The Neumann gap of a polyomino of 15 squares

· · · · A · · · ·
· B C D E · · · ·
F G · · H I J K L
M · · · · N · O ·

With ∂ψ/∂n = 0 on the boundary of these 15 unit squares, the continuum −∇² has λ₁ = 0. Bound λ₂. Where does the comparison with a graph lose?

Bounds are rounded outwards (lower ones down, upper ones up). Widths come from the printed bounds.

Let m be the mean of ψ on a square. Over adjacent pairs, Σ(m − m′)² ≤ ∫|∇ψ|², and the variance within the squares is at most ∫|∇ψ|²/π². Adding the variances between and within them gives 1/λ₂ ≤ 1/a + 1/π², where a is the gap of the squares' graph Laplacian.

The graph is a tree. Join every pair of squares by its path. By Cauchy–Schwarz, 15/a is at most the largest total length of the paths through one link.

link | smaller side | sizes | each side's summed distances to it | total length
EH | HIJKLNO | 7, 8 | 16, 22 | 7×8 + 8×16 + 7×22 = 338
DE | BCDFGM | 6, 9 | 15, 24 | 6×9 + 9×15 + 6×24 = 333
HI | IJKLNO | 6, 9 | 10, 30 | 6×9 + 9×10 + 6×30 = 324
CD | BCFGM | 5, 10 | 10, 33 | 5×10 + 10×10 + 5×33 = 315
BC | BFGM | 4, 11 | 6, 43 | 4×11 + 11×6 + 4×43 = 282
IJ | JKLO | 4, 11 | 5, 40 | 4×11 + 11×5 + 4×40 = 259
BG | FGM | 3, 12 | 3, 54 | 3×12 + 12×3 + 3×54 = 234
JK | KLO | 3, 12 | 2, 51 | 3×12 + 12×2 + 3×51 = 213
FG | FM | 2, 13 | 1, 66 | 2×13 + 13×1 + 2×66 = 171
FM | M | 1, 14 | 0, 79 | 14 + 79 = 93
KL | L | 1, 14 | 0, 64 | 14 + 64 = 78
KO | O | 1, 14 | 0, 64 | 14 + 64 = 78
IN | N | 1, 14 | 0, 48 | 14 + 48 = 62
AE | A | 1, 14 | 0, 44 | 14 + 44 = 58

So a ≥ 15/338 and λ₂ ≥ 0.0441. The Laplacian has the diagonal (1, 2, 2, 2, 3, 2, 2, 2, 3, 2, 3, 1, 1, 1, 1). With 0.0573 taken off it, the pivots are 0.943, 1.94, 1.43, 1.24, 1.08, 1.94, 0.545, 0.881, 1.81, 1.39, 2.22, 0.493, −0.208, 0.365, 8.0×10⁻⁵. Only M's is negative, so a > 0.0573 and λ₂ ≥ 0.0569. From above, try a bilinear ψ with these corner values:

  ·   ·   ·   ·   1   1   ·   ·   ·   ·
  ·  18  16   9   2   0   ·   ·   ·   ·
 23  21  17   9   0  −5 −13 −18 −21 −22
 23  22  21   ·  −5  −8 −12 −19 −21 −22
 24  24   ·   ·   · −11 −10 −21 −21   ·

Summed from A to O, ∫|∇ψ|² = (10 + 82 + 340 + 394 + 156 + 16 + 84 + 196 + 238 + 220 + 40 + 6 + 16 + 40 + 16)/6 = 309, ∫ψ² = (40 + 11704 + 6022 + 1096 + 96 + 17830 + 14802 + 826 + 3364 + 8758 + 14062 + 16644 + 19468 + 3796 + 15136)/36 = 11137/3 and ∫ψ = 1/4. Without its mean, ψ gives λ₂ ≤ 0.0833. On triangles of diameter h, Crouzeix–Raviart elements with Liu's correction, and conforming linear ones, give these lower and upper bounds:

h | edges | lower | upper | width/upper | time
1 | 106 | 0.0655 | 0.0841 | 22% | 10 ms
1/2 | 392 | 0.0700 | 0.0776 | 9.8% | 20 ms
1/4 | 1504 | 0.0721 | 0.0752 | 4.1% | 40 ms
1/8 | 5888 | 0.0729 | 0.0742 | 1.8% | 0.3 s (also bounding λ₃ to λ₆)

Test each step on an accurate normalized trial state, of energy 0.07355 (uncertified). Its Σ(m − m′)² is 0.0593, which is 81% of that energy. Its means carry 99.5% of the norm, and their Rayleigh quotient on the graph is 0.0596, against a ≈ 0.0573. The largest jumps in m are 0.12 at CD, 0.096 at DE, 0.086 at IJ and 0.085 at HI.